Order of two Bloch levels at Γ in a hexagonal lattice with space group P6

A particle in the infinite continuum has H = −∇² + V, with

V = −0.6 C₁ − 0.6 C₂ − 0.4 C₃ + 0.2 C₄
C₁ = cos z
C₂ = sin z
C₃ = [cos x + cos y + cos(x − y)] cos z
C₄ = cos(3x − y) + cos(2x − 3y) + cos(x + 2y)

The coordinates are the phases bᵢ·r of the cell's reciprocal basis, so ∇² = ∂x² + ∂x∂y + ∂y² + 1.5∂z², with energies in units of ħ²b₁²/2m. Reciprocal vectors G = (h, j, l) have integer entries, and |G|² = h² + hj + j² + 1.5l².

At Bloch vector k = (0, 0, 0), sector A is even under (x, y, z) → (y, −x + y, z). Sector B is odd under (y, −x + y, z). Bound their lowest levels, E_A and E_B, and Δ = E_B − E_A.

Bounds are rounded outwards (lower ones down, upper ones up). Percentages, and bounds on Δ for this V, come from the printed numbers.

Term by term V ≥ −(0.6×1 + 0.6×1 + 0.4×3 + 0.2×3) = −3, and subdividing the cell proves V ≥ v = −1.74.

Sector A has symmetrized waves of kinetic energy 0, 1, 1.5, …, of which ten are needed.

function | kinetic energy t | mean square
f₁ = 1 | 0 | 1
f₂ = cos x + cos y + cos(x − y) | 1 | 3/2
f₃ = cos z | 1.5 | 1/2
f₄ = sin z | 1.5 | 1/2
f₅ = [cos x + cos y + cos(x − y)] cos z | 2.5 | 3/4
f₆ = cos 2z | 6 | 1/2
f₇ = sin 2z | 6 | 1/2
f₈ = cos(3x − y) + cos(2x − 3y) + cos(x + 2y) | 7 | 3/2
f₉ = [cos x + cos y + cos(x − y)] cos 2z | 7 | 3/4
f₁₀ = [cos(3x − y) + cos(2x − 3y) + cos(x + 2y)] cos z | 8.5 | 3/4

C₁f₁ = f₃
C₂f₁ = f₄
C₃f₁ = f₅
C₄f₁ = f₈
Vf₁ = −0.6 f₃ − 0.6 f₄ − 0.4 f₅ + 0.2 f₈
C₁f₃ = (1/2) f₁ + (1/2) f₆
C₂f₃ = (1/2) f₇
C₃f₃ = (1/2) f₂ + (1/2) f₉
C₄f₃ = f₁₀
Vf₃ = −0.3 f₁ − 0.2 f₂ − 0.3 f₆ − 0.3 f₇ − 0.2 f₉ + 0.2 f₁₀

So f₁ has energy θ = 0, and squared couplings (after normalization) w₃ = 0.6²/2 = 0.18, w₄ = 0.6²/2 = 0.18, w₅ = 0.4²×(3/4) = 0.12 and w₈ = 0.2²×(3/2) = 0.06. Orthogonal to f₁ and f₃, H ≥ t + v ≥ 1 − 1.74 = −0.74. So E = −0.807 is a lower bound if the Schur complement of H − E on f₁ and f₃ is nonnegative. Each other function lowers that by at most the product of its couplings over t + v − E, which leaves [[a, b], [b, c]], with
a = 0.807 − 0.18/0.567 − 0.12/1.567 − 0.06/6.067 ≥ 0.403
c = 1.1535 − 0.06/0.067 − 0.09/5.067 − 0.03/6.067 − 0.03/7.567 ≥ 0.2313
b = −0.3
As a > 0 and ac ≥ b², E_A ≥ −0.807. From above, f₁ + u f₃ has energy (−0.6 u + 0.75 u²)/(1 + 0.5 u²), and u = 0.37 gives E_A ≤ −0.111.

Sector B starts at t = 1, 2.5, 2.5, …, of which 19 are needed.

function | t | mean square
g₁ = sin x − sin y − sin(x − y) | 1 | 3/2
g₂ = [sin x − sin y − sin(x − y)] sin z | 2.5 | 3/4
g₃ = [sin x − sin y − sin(x − y)] cos z | 2.5 | 3/4
g₄ = sin(2x − y) − sin(x − 2y) − sin(x + y) | 3 | 3/2
g₅ = sin 2x − sin 2y − sin(2x − 2y) | 4 | 3/2
g₆ = [sin(2x − y) − sin(x − 2y) − sin(x + y)] sin z | 4.5 | 3/4
g₇ = [sin 2x − sin 2y − sin(2x − 2y)] sin z | 5.5 | 3/4
g₈ = [sin 2x − sin 2y − sin(2x − 2y)] cos z | 5.5 | 3/4
g₉ = sin(3x − 2y) − sin(2x + y) − sin(x − 3y) | 7 | 3/2
g₁₀ = [sin x − sin y − sin(x − y)] sin 2z | 7 | 3/4
g₁₁ = [sin x − sin y − sin(x − y)] cos 2z | 7 | 3/4
g₁₂ = [sin(3x − 2y) − sin(2x + y) − sin(x − 3y)] sin z | 8.5 | 3/4
g₁₃ = sin 3x − sin 3y − sin(3x − 3y) | 9 | 3/2
g₁₄ = [sin 2x − sin 2y − sin(2x − 2y)] sin 2z | 10 | 3/4
g₁₅ = [sin 3x − sin 3y − sin(3x − 3y)] sin z | 10.5 | 3/4
g₁₆ = sin(4x − 2y) − sin(2x − 4y) − sin(2x + 2y) | 12 | 3/2
g₁₇ = sin(4x − y) − sin(3x − 4y) − sin(x + 3y) | 13 | 3/2
g₁₈ = [sin(4x − 2y) − sin(2x − 4y) − sin(2x + 2y)] sin z | 13.5 | 3/4
g₁₉ = [sin(4x − y) − sin(3x − 4y) − sin(x + 3y)] sin z | 14.5 | 3/4

C₁g₁ = g₃
C₂g₁ = g₂
C₃g₁ = −g₃ + (1/2) g₈
C₄g₁ = −(1/2) g₄ + (1/2) g₅ + (1/2) g₉ − (1/2) g₁₃ − (1/2) g₁₆ + (1/2) g₁₇
Vg₁ = −0.6 g₂ − 0.2 g₃ − 0.1 g₄ + 0.1 g₅ − 0.2 g₈ + 0.1 g₉ − 0.1 g₁₃ − 0.1 g₁₆ + 0.1 g₁₇
C₁g₂ = (1/2) g₁₀
C₂g₂ = (1/2) g₁ − (1/2) g₁₁
C₃g₂ = −(1/2) g₁₀ + (1/4) g₁₄
C₄g₂ = −(1/2) g₆ + (1/2) g₇ + (1/2) g₁₂ − (1/2) g₁₅ − (1/2) g₁₈ + (1/2) g₁₉
Vg₂ = −0.3 g₁ − 0.1 g₆ + 0.1 g₇ − 0.1 g₁₀ + 0.3 g₁₁ + 0.1 g₁₂ − 0.1 g₁₄ − 0.1 g₁₅ − 0.1 g₁₈ + 0.1 g₁₉

Here θ = 1, and w₂ = 0.6²/2 = 0.18, w₃ = 0.2²/2 = 0.02, w₄ = 0.1² = 0.01, w₅ = 0.1² = 0.01, w₈ = 0.2²/2 = 0.02, w₉ = 0.1² = 0.01, w₁₃ = 0.1² = 0.01, w₁₆ = 0.1² = 0.01 and w₁₇ = 0.1² = 0.01. Keeping g₁ and g₂, with E = 0.661 below 2.5 − 1.74:
a = 0.339 − 0.02/0.099 − 0.01/0.599 − 0.01/1.599 − 0.02/3.099 − 0.01/4.599 − 0.01/6.599 − 0.01/9.599 − 0.01/10.599 ≥ 0.1019
c = 0.9195 − 0.005/2.099 − 0.005/3.099 − 0.05/4.599 − 0.005/6.099 − 0.005/7.599 − 0.005/8.099 − 0.005/11.099 − 0.005/12.099 ≥ 0.9016
b = −0.3
As a > 0 and ac ≥ b², E_B ≥ 0.661. From above, g₁ + u g₂ has energy (1 − 0.6 u + 1.25 u²)/(1 + 0.5 u²), and u = 0.37 gives E_B ≤ 0.889.

So far 0.772 ≤ Δ ≤ 1.696, which already puts A lower. Now let P project on a sector's n functions of least kinetic energy, listed above or not. Ritz's upper bound ignores the rest. Schur's lower bound keeps the couplings to them, but lowers V to −1.74 among them. Aronszajn's lowers W = V + 1.74 ≥ 0 to WP(PWP)⁻¹PW, and also bounds the second level, which Temple's inequality needs.

sector | n | Ritz (upper) | Schur | Aronszajn | Temple | (upper − best lower)/splitting | time
A | 1 | 0.00 | −0.77 | −0.75 | no bound | 65% | 5 ms
A | 4 | −0.21 | −0.42 | −0.36 | −0.65 | 13% | 5 ms
A | 10 | −0.276 | −0.299 | −0.297 | −0.415 | 1.8% | 5 ms
A | 22 | −0.29275 | −0.29322 | −0.29320 | −0.29795 | 0.039% | 7 ms
A | 49 | −0.2931443 | −0.2931534 | −0.2931532 | −0.2933301 | 0.00077% | 13 ms
B | 1 | 1.00 | 0.40 | 0.47 | no bound | 46% | 5 ms
B | 3 | 0.877 | 0.836 | 0.837 | 0.676 | 3.5% | 4 ms
B | 7 | 0.870 | 0.857 | 0.857 | 0.830 | 1.1% | 5 ms
B | 17 | 0.8637 | 0.8599 | 0.8599 | 0.8439 | 0.33% | 6 ms
B | 39 | 0.8605614 | 0.8605515 | 0.8605516 | 0.8604611 | 0.00085% | 10 ms

Hence 1.1536959 ≤ Δ ≤ 1.1537146, and A is lower. Among all the levels at this k (uncertified), E_A is band 1 and E_B is band 7.

First-order perturbation theory gives Δ = 1. Second order gives 0 − 0.36/1.5 − 0.12/2.5 − 0.06/7 ≈ −0.2966 for A, which is provably too low, by about 0.30% of |Δ|. For B it gives 1 − 0.2/1.5 − 0.01/2 − 0.01/3 − 0.02/4.5 − 0.01/6 − 0.01/8 − 0.01/11 − 0.01/12 ≈ 0.8492, which is provably too low, by about 0.98% of |Δ|.

With λV in place of V, the two unrounded second-order sums predict Δ ≈ 1 + 0.1458 λ².

λ | predicted | certified Δ
−1 | 1.15 | [1.15, 1.16]
0.25 | 1.01 | [1.00, 1.01]
0.5 | 1.04 | [1.03, 1.04]
1 | 1.15 | [1.15, 1.16]
2 | 1.58 | [1.61, 1.62]
4 | 3.33 | [2.93, 2.94]